A ring of 15 squares around 1/3 of a flux quantum

· A · B C
D E F G ·
H ○ ○ I J
K L M N O

A flux f = 1/3 threads the hole ○, and the lettered unit squares are field-free, with Neumann walls. Bound the lowest eigenvalue λ₁ of the continuum magnetic Laplacian.

Bounds, including those on the difference between two levels, are rounded outwards (lower ones down, upper ones up). Gaps and that difference come from the printed bounds.

For an upper bound, let ψ have constant modulus, and let its phase change only across the strips from the hole to the outside: F, H, L and M of length 1; AE and IJ of length 2. They add like resistors, to Σ1/length = 5, so λ₁ ≤ (2π/3)²/(15×5) ≤ 0.0585.

From below, split ψ into its means on the squares and a remainder, which costs at least π². That gives 1/λ₁ ≤ 1/a + 1/π², where a is the lowest level of the squares' graph Laplacian, with the phase 2π/3 on KL. Less 0.0286, that matrix has these Gaussian pivots:

square | neighbours | diagonal | pivot
A | E | 0.9714 | 0.971
B | C G | 1.9714 | 1.971
C | B | 0.9714 | 0.464
D | E H | 1.9714 | 1.971
E | A D F | 2.9714 | 1.435
F | E G | 1.9714 | 1.274
G | B F I | 2.9714 | 1.125
H | D K | 1.9714 | 1.118
I | G J N | 2.9714 | 2.028
J | I O | 1.9714 | 1.478
K | H L | 1.9714 | 1.045
L | K M | 1.9714 | 1.015
M | L N | 1.9714 | 0.986
N | I M O | 2.9714 | 1.380
O | J N | 1.9714 | 1.8×10⁻⁵

All 15 are positive, so a > 0.0286 and λ₁ ≥ 0.0285. On Crouzeix–Raviart triangles of diameter h:

h | edges | Liu's bound | linear Ritz | gap/Ritz | time
1 | 104 | 0.0316 | 0.0402 | 21% | 20 ms
1/2 | 388 | 0.0338 | 0.0373 | 9.4% | 30 ms
1/4 | 1496 | 0.0347 | 0.0362 | 4.1% | 60 ms
1/8 | 5872 | 0.03516 | 0.03571 | 1.5% | 0.2 s

Given Liu's bound on a higher level, Lehmann–Goerisch with quartic elements encloses two.

f | graph bound | given | λ₁ | λ₂ | strips' bound
1/16 | 0.00104 | λ₃ ≥ 0.326 | 0.001308 to 0.001309 | 0.2542 to 0.2544 | π²/4800 ≤ 0.00206
1/8 | 0.00418 | λ₃ ≥ 0.344 | 0.005212 to 0.005214 | 0.2331 to 0.2332 | π²/1200 ≤ 0.00823
1/4 | 0.0163 | λ₃ ≥ 0.377 | 0.02046 to 0.02047 | 0.1838 to 0.1839 | π²/300 ≤ 0.0329
1/3 | 0.0285 | λ₃ ≥ 0.393 | 0.03542 to 0.03543 | 0.1521 to 0.1522 | 4π²/675 ≤ 0.0585
3/8 | 0.0352 | λ₃ ≥ 0.399 | 0.04382 to 0.04383 | 0.1377 to 0.1378 | 3π²/400 ≤ 0.0741
7/16 | 0.0451 | λ₃ ≥ 0.404 | 0.05593 to 0.05594 | 0.1197 to 0.1198 | 49π²/4800 ≤ 0.101
1/2 | 0.0503 | λ₃ ≥ 0.406 | 0.06202 to 0.06203 | 0.1116 to 0.1117 | π²/75 ≤ 0.132

At f = 1/2 they avoid crossing by 0.0495 to 0.0497, and the lower quartic state has these probabilities, in percent and uncertified:

   ·  5.5    · 12.6 13.7
 2.5  4.9  8.2 10.7    ·
 0.6    ○    ○  9.2  9.9
 0.1  1.0  4.0  7.7  9.4